Ground state of a quantum tree with seven Dirichlet ends

The wires are AB, AC, AD, DE, EF, EG, FH, GI, IJ, IK, JL, BO, BO, DO, EO, FO, GO, JO of length 1. On each, the Hamiltonian is −d²/dx². At an end marked O, ψ = 0. At the vertices A to L, ψ is continuous and its outgoing slopes add up to zero. Bound the lowest level λ₁.

Bounds are rounded outwards (lower ones down, upper ones up), and the tabulated energies are rounded up. Gaps come from the printed bounds.

The total length is 18, and cutting AC, FH, IK or JL would isolate a part from O, so rearrangement onto an interval with one free end gives λ₁ ≥ π²/1296 ≥ 0.00761.

The torsion function w solves −w″ = 1. Its vertex values, named after the vertices, obey Σ(own − neighbour's)/ℓ = Σℓ/2, summed over a vertex's wires, of lengths ℓ:

6A − 2B − 2C − 2D = 3
−2A + 6B = 3
−2A + 2C = 1
−2A + 6D − 2E = 3
−D + 4E − F − G = 2
−2E + 6F − 2H = 3
−2E + 6G − 2I = 3
−2F + 2H = 1
−2G + 6I − 2J − 2K = 3
−2I + 6J − 2L = 3
−2I + 2K = 1
−2J + 2L = 1

So (A, B, C, D, E, F, G, H, I, J, K, L) = (1245, 638, 1468, 960, 966, 929, 1083, 1152, 1614, 1253, 1837, 1476)/446.

wire | ℓ | w, with x from the first end | maximum | ∫w | ∫w²
AB | 1 | 1245/446 − 192x/223 − x²/2 | 2.791 at A | 2.194 | 4.97
AC | 1 | 1245/446 + x − x²/2 | 3.291 at C | 3.125 | 9.79
AD | 1 | 1245/446 − 31x/223 − x²/2 | 2.791 at A | 2.555 | 6.57
DE | 1 | 480/223 + 229x/446 − x²/2 | 2.284 at x = 229/446 | 2.243 | 5.03
EF | 1 | 483/223 + 93x/223 − x²/2 | 2.253 at x = 93/223 | 2.208 | 4.88
EG | 1 | 483/223 + 170x/223 − x²/2 | 2.456 at x = 170/223 | 2.380 | 5.67
FH | 1 | 929/446 + x − x²/2 | 2.583 at H | 2.416 | 5.86
GI | 1 | 1083/446 + 377x/223 − x²/2 | 3.619 at I | 3.107 | 9.77
IJ | 1 | 807/223 − 69x/223 − x²/2 | 3.619 at I | 3.297 | 10.93
IK | 1 | 807/223 + x − x²/2 | 4.119 at K | 3.952 | 15.64
JL | 1 | 1253/446 + x − x²/2 | 3.309 at L | 3.143 | 9.90
BO | 1 | 319/223 − 415x/446 − x²/2 | 1.430 at B | 0.799 | 0.81
BO | 1 | 319/223 − 415x/446 − x²/2 | 1.430 at B | 0.799 | 0.81
DO | 1 | 480/223 − 737x/446 − x²/2 | 2.152 at D | 1.160 | 1.73
EO | 1 | 483/223 − 743x/446 − x²/2 | 2.166 at E | 1.166 | 1.75
FO | 1 | 929/446 − 353x/223 − x²/2 | 2.083 at F | 1.125 | 1.63
GO | 1 | 1083/446 − 430x/223 − x²/2 | 2.428 at G | 1.297 | 2.18
JO | 1 | 1253/446 − 515x/223 − x²/2 | 2.809 at J | 1.488 | 2.87

For a positive function, the least value of −w″/w is a lower bound (Barta), so λ₁ ≥ 1/max w ≥ 0.2427. As a trial state, w gives λ₁ ≤ ∫w/∫w² ≈ 38.454/100.79, at most 0.3816.

A bound on λ₂ comes from the trace of the Green function. Between vertices it is the inverse R of the conductance matrix, and 446R has the lower triangle

A: 345
B: 115 187
C: 345 115 791
D: 129 43 129 215
E: 42 14 42 70 168
F: 21 7 21 35 84 265
G: 18 6 18 30 72 36 222
H: 21 7 21 35 84 265 36 711
I: 12 4 12 20 48 24 148 24 396
J: 6 2 6 10 24 12 74 12 198 322
K: 12 4 12 20 48 24 148 24 396 198 842
L: 6 2 6 10 24 12 74 12 198 322 198 768

Setting ψ = 0 at all vertices lowers no level, and reduces Σ1/λₙ by T = Σℓ(Rᵤᵤ + Rᵤᵥ + Rᵥᵥ)/3 = (647 + 1481 + 689 + 453 + 517 + 462 + 1241 + 766 + 916 + 1634 + 1412 + 187 + 187 + 215 + 168 + 265 + 222 + 322)/1338 = 1964/223. It leaves the lowest levels π² and π². So 1/λ₁ ≤ T + 1/π², or λ₁ ≥ 0.1122, and 1/λ₂ ≤ T + 2/π² − 1/0.3816, or λ₂ ≥ 0.156. That fails to clear 0.3816.

Grounding one more vertex (ψ = 0 there) gives a lowest level of at most λ₂. The new torsion function peaks at 185/46 for A, 139/34 for B, 4.069 for C, 3.919 for D, 7/2 for E, 3.930 for F, 3.095 for G, 4.032 for H, 35/11 for I, 149/46 for J, 3.233 for K and 3.266 for L. With G grounded it has A = 96/37, B = 101/74, C = 229/74, D = 135/74, E = 51/37, F = 125/74, H = 81/37, I = 2, J = 2, K = 5/2, L = 5/2 and peaks at C, so Barta gives λ₂ ≥ 0.323.

With more digits, the energy of w is 38.4540/100.787 ≈ 0.38154, and its variance is 18/100.787 − 0.38154² ≈ 0.03302. Temple's inequality needs λ₂ above that energy, so 0.323 is of no use with w. Each further step solves −v″ = w and replaces w by v. The table gives its energy and variance, and Temple's bound both with λ₂ ≥ 0.323 and with λ₂ ≥ 0.488, which an exact count of levels proves.

step | upper | variance | lower, with 0.323 | with 0.488 | smaller gap/upper | time so far
1 | 0.38154 | 0.03302 | no bound | 0.0713 | 81% | <1 ms
2 | 0.36187 | 0.00232 | no bound | 0.3434 | 5.1% | 3 ms
3 | 0.3549 | 0.00102 | no bound | 0.3472 | 2.2% | 5 ms
4 | 0.3515 | 0.00051 | no bound | 0.3477 | 1.1% | 8 ms

With the bound on λ₂ at 1.39 times the last energy, this converges slowly. On a wire of length ℓ, a solution of energy k² is fixed by its end values, which allows an exact count. The number of levels below k² is Σ⌊kℓ/π⌋ plus the number of negative Gaussian pivots of the vertex matrix with diagonal Σ cot kℓ and off-diagonals −1/sin kℓ.

Here every kℓ is below π, so only the pivots count.

k | pivots, A to L | count
0.5897 | 4.48, 3.76, 0.635, 2.46, 4.66, 3.79, 3.66, 0.612, 3.56, 3.57, 0.355, 0.00089 | 0
0.5898 | 4.48, 3.76, 0.635, 2.46, 4.66, 3.79, 3.66, 0.612, 3.56, 3.57, 0.354, −0.00013 | 1

The count alone gives 0.34774 ≤ λ₁ ≤ 0.34787.